Building a superpotential for the Hulthén potential in four dimensions, one function at a time

In the continuum in four dimensions, H = −½∇² + V(r) in atomic units, with V(r) = −0.025/(e^(0.025r) − 1). Bound the lowest level E with ℓ = 0 and with ℓ = 2 by factorizing H. Errors are relative to the binding energy.

Bounds are rounded outwards (lower ones down, upper ones up). Errors come from the printed numbers, unless stated otherwise; those marked "under" are worst cases, rounded up.

For ℓ = 0 and any φ(r), let A = d/dr − 3/(2r) + φ. On reduced radial functions H = ½A†A + L, where L = V + ½(φ′ + 3φ/r − φ²), so E ≥ inf L (Barta), as A†A ≥ 0. If the solution of Au = 0 has a finite norm and energy, it gives the upper bound ⟨L⟩. Maximizing inf L is a convex problem. Of 27 candidate terms, each step adds the one that does best and can be rounded and proved in interval arithmetic, with near ties going to the shorter formula. A few of the others, picked by rank, are compared with it, using unrounded and uncertified optima. The tables give each step's bounds, L at a few radii, and the time to round and prove the lower bound. Errors are measured from the middle of the node count's interval.

1. Alone, a constant leaves an error of 6.3%. Using 1/(10 + r) instead would make it 2.2 times as large, and using e^(−0.1r) instead would make it 2.7 times as large. With φ = 2/3, L = 1/r − 2/9 − 0.025/(e^(0.025r) − 1) ≥ −0.223, tightest at r = ∞. Here u = r^(3/2) exp(−2r/3).
2. Adding 1/(10 + r) removes 95% of the error. That gain would be 99% as large with e^(−0.1r), 71% with 1/r and under 1% with r e^(−r). With φ = 0.6489 + 0.22/(10 + r), L = 0.97335/r − 0.210535605 − 0.025/(e^(0.025r) − 1) + 0.33/(r(10 + r)) − 0.142758/(10 + r) − 0.1342/(10 + r)² ≥ −0.21058, tightest at r ≈ 2.2 and ∞. Here u = r^(3/2) (10 + r)^(−0.22) exp(−0.6489r).
3. Adding r/(100 + r²) removes 96% of the error. That gain would be 99% as large with r e^(−0.01r²), 95% with r/√(25 + r²) and under 1% with 1/r. With φ = 0.6479 + 0.192/(10 + r) + 0.137r/(100 + r²), L = 0.97185/r − 0.209887205 − 0.025/(e^(0.025r) − 1) + 0.288/(r(10 + r)) − 0.1243968/(10 + r) + 0.274/(100 + r²) − 0.0887623r/(100 + r²) − 0.114432/(10 + r)² − 0.026304r/((10 + r)(100 + r²)) − 0.1463845r²/(100 + r²)² ≥ −0.209907, tightest at r ≈ 1.5.
4. Adding r/(4 + r²) removes 63% of the error. That gain would be 87% as large with r e^(−0.25r²). With φ = 0.6479 + 0.188/(10 + r) + 0.1364r/(100 + r²) + 0.00122r/(4 + r²), φ′ = −0.188/(10 + r)² − 0.1364(10 + r)(r − 10)/(100 + r²)² − 0.00122(2 + r)(r − 2)/(4 + r²)² and L ≥ −0.209889, tightest at r ≈ 1.8 and 4.1.
5. Adding r e^(−0.01r²) removes 67% of the error. That gain would be 23% as large with e^(−0.1r). With φ = 0.6478 + 0.18895/(10 + r) + 0.255r/(100 + r²) + 0.00124r/(4 + r²) − 0.0011714r e^(−0.01r²), φ′ = −0.18895/(10 + r)² − 0.255(10 + r)(r − 10)/(100 + r²)² − 0.00124(2 + r)(r − 2)/(4 + r²)² + 0.000023428(r² − 50)e^(−0.01r²) and L ≥ −0.2098819, tightest at r ≈ 1.9 and 4.6.

A validated node count gives −0.209878480 < E < −0.209878478.
step | lower | error | upper | error | L(0.5) | L(1.5) | L(2.8) | L(4.5) | L(8) | time
1 | −0.223 | 6.3% | −0.209878444 | 0.000017% | −0.210 | −0.210 | −0.210 | −0.210 | −0.210 | 8 ms
2 | −0.21058 | 0.33% | −0.2098768 | 0.00080% | −0.20332 | −0.21018 | −0.21046 | −0.20962 | −0.20784 | 30 ms
3 | −0.209907 | 0.014% | −0.209878468 | 5.2×10⁻⁶% | −0.209467 | −0.209906 | −0.209884 | −0.209903 | −0.209665 | 60 ms
4 | −0.209889 | 0.0050% | −0.209878465 | 6.7×10⁻⁶% | −0.209886 | −0.209888 | −0.209885 | −0.209888 | −0.209616 | 0.1 s
5 | −0.2098819 | 0.0016% | −0.2098784788 | under 6×10⁻⁷% | −0.2098809 | −0.2098804 | −0.2098787 | −0.2098819 | −0.2098336 | 0.2 s

Refitting without one term multiplies the final unrounded error by 39 (a constant), 3700 (1/(10 + r)), 5.7 (r/(100 + r²)), 6.6 (r/(4 + r²)) and 3.1 (r e^(−0.01r²)).

For ℓ = 2, L = V + ½(φ′ + 7φ/r − φ²).

1. Alone, 1/(50 + r) leaves an error of 7.8%. Using e^(−0.02r) instead would make it 1.2 times as large, and using 1/√r instead would make it 2.9 times as large. With φ = 18/(50 + r), L = −0.025/(e^(0.025r) − 1) + 63/(r(50 + r)) − 171/(50 + r)² ≥ −0.0313, tightest at r ≈ 12. Here u = r^(7/2) (50 + r)⁻¹⁸.
2. Adding r/(2500 + r²) removes 98% of the error. That gain would be 99.5% as large with r e^(−0.0004r²). With φ = 14.6/(50 + r) + 10.61r/(2500 + r²), L = −0.025/(e^(0.025r) − 1) + 51.1/(r(50 + r)) + 42.44/(2500 + r²) − 113.88/(50 + r)² − 154.906r/((50 + r)(2500 + r²)) − 66.89605r²/(2500 + r²)² ≥ −0.029088, tightest at r ≈ 9.2 and 20. Here u = r^(7/2) (50 + r)^(−14.6) (2500 + r²)^(−5.305).
3. Adding a constant removes 71% of the error. That gain would be 77% as large with r/(100 + r²). With φ = 3/(50 + r) + 1.72r/(2500 + r²) + 0.2274, L = 0.7959/r − 0.02585538 − 0.025/(e^(0.025r) − 1) + 10.5/(r(50 + r)) − 0.6822/(50 + r) + 6.88/(2500 + r²) − 0.391128r/(2500 + r²) − 6/(50 + r)² − 5.16r/((50 + r)(2500 + r²)) − 3.1992r²/(2500 + r²)² ≥ −0.029059, tightest at r ≈ 10 and 24.

A validated node count gives −0.0290470840 < E < −0.0290470839.
step | lower | error | upper | error | L(5) | L(9.1) | L(14) | L(19) | L(30) | time
1 | −0.0313 | 7.8% | −0.02876 | 0.99% | −0.0152 | −0.0297 | −0.0311 | −0.0290 | −0.0229 | 20 ms
2 | −0.029088 | 0.14% | −0.02904675 | 0.0011% | −0.028620 | −0.029086 | −0.029059 | −0.029085 | −0.028694 | 40 ms
3 | −0.029059 | 0.041% | −0.029047072 | 0.000041% | −0.028889 | −0.029056 | −0.029051 | −0.029052 | −0.029043 | 80 ms

At step 3 the dual optimum (uncertified), the lowest-energy distribution that these terms can't rule out, puts probabilities 0.73 and 0.27 at r ≈ 10.4 and 25.2. Its ⟨r⟩ ≈ 14.4 and ⟨V⟩ ≈ −0.0692 compare with the true 14.1 and −0.0691.

These factorizations alone put the excitation energy between 0.180819 and 0.180835.